A donor with 13 nuclei, in a field

An electron spin 1/2 has H = 1000 Sᶻ + Σ A S·I (model values, MHz) with 1 × ³¹P (I = 1/2, A = 60) and 12 × ²⁹Si (I = 1/2, A = 40). Bound the lowest energy E at M = Sᶻ + Σ Iᶻ = −5, 0 and 3.

Bounds are rounded outwards (lower ones down, upper ones up), and the pieces' minima and the coefficients in Hψ/ψ are rounded down. Gains and percentages come from the printed bounds.

A star of bonds has no sign problem, so by Perron–Frobenius each group's total spin K is maximal in the lowest state, K = (1/2, 6). Give each a piece A S·K + βSᶻ − μm, with m = Sᶻ + Kᶻ. These sum to H − μM if Σβ = 1000 + μ, and then E ≥ μM + the sum of their minima. Their lower Breit–Rabi levels are −A/4 − μm − ½√(A²(K+½)² + 2Aβm + β²), or AK/2 ± β/2 − μm in the stretched states m = ±(K+½). With μ = 0, β = (371, 629) gives E ≥ −202.911 − 440.117 = −643.028 at every M.

Barta's bound is E ≥ min Hψ/ψ for any ψ > 0, with the off-diagonal elements made negative. View a group as 2K qubits with n up, and take ψ = Π zⁿ. To the diagonal energy, flip-flops add −Σ|A|z(2K − n)/2 with the electron up, and −Σ|A|n/(2z) with it down.

M = −5. The basis state Sᶻ = −1/2, Kᶻ = (1/2, −5) gives E ≤ −(1000 + 60×1/2 − 40×5)/2 = −415. With μ = −26 the minima are:
  A = 60, β = 208, at m = 0: −15 − ½√(60² + 208²) ≥ −123.241
  A = 40, β = 766, at m = −11/2: −10 − 143 − ½√(260² − 337040 + 766²) ≥ −434.655
So E ≥ −123.241 − 434.655 + 130 = −427.896. With z = (8.4, 2.5), Hψ/ψ is at least:
  electron up, Σn = 1: −487 + 282n₁ + 70n₂, least at (0, 1): −417
  electron down, Σn = 2: −365 − 33.572n₁ − 28n₂, least at (1, 1): −426.572
So E ≥ −426.572 by Barta. Diagonalizing 4 states certifies [−423.5561, −423.5560], with ⟨Kᶻ⟩ ≈ (0.32, −4.84).

M = 0. The basis state Sᶻ = −1/2, Kᶻ = (1/2, 0) gives E ≤ −(1000 + 60×1/2)/2 = −515. With μ = −19 the minima are:
  A = 60, β = 188, at m = 0: −15 − ½√(60² + 188²) ≥ −113.672
  A = 40, β = 793, at m = 1/2: −10 + 9.5 − ½√(260² + 31720 + 793²) ≥ −427.165
So E ≥ −113.672 − 427.165 = −540.837. With z = (6.8, 6.8), Hψ/ψ is at least:
  electron up, Σn = 6: −1471 + 234n₁ + 156n₂, least at (0, 6): −535
  electron down, Σn = 7: −365 − 34.412n₁ − 22.942n₂, least at (1, 6): −537.064
So E ≥ −537.064 by Barta. Diagonalizing 4 states certifies [−533.4397, −533.4396], with ⟨Kᶻ⟩ ≈ (0.40, 0.08).

M = 3. The basis state Sᶻ = −1/2, Kᶻ = (1/2, 3) gives E ≤ −(1000 + 60×1/2 + 40×3)/2 = −575. With μ = −17 the minima are:
  A = 60, β = 217, at m = 0: −15 − ½√(60² + 217²) ≥ −127.572
  A = 40, β = 766, at m = 5/2: −10 + 42.5 − ½√(260² + 153200 + 766²) ≥ −416.821
So E ≥ −127.572 − 416.821 − 51 = −595.393. With z = (9.22, 14.3), Hψ/ψ is at least:
  electron up, Σn = 9: −3343.6 + 306.6n₁ + 306n₂, least at (0, 9): −589.6
  electron down, Σn = 10: −365 − 33.254n₁ − 21.399n₂, least at (1, 9): −590.845
So E ≥ −590.845 by Barta. Diagonalizing 4 states certifies [−589.0066, −589.0065], with ⟨Kᶻ⟩ ≈ (0.45, 3.03).

Each bound's distance from the upper end of E's enclosure, relative to that end's gain below the basis state. The last two bounds optimize a log ψ that is quadratic in the n's:
M | gain | pieces | Barta | quadratic, lower | quadratic, upper
−5 | 8.556 | 51% | 35% | −423.5561 (<0.01%) | −423.5560 (<0.01%)
0 | 18.4396 | 40% | 20% | −533.4397 (<0.01%) | −533.4396 (<0.01%)
3 | 14.0065 | 46% | 13% | −589.0066 (<0.01%) | −589.0065 (<0.01%)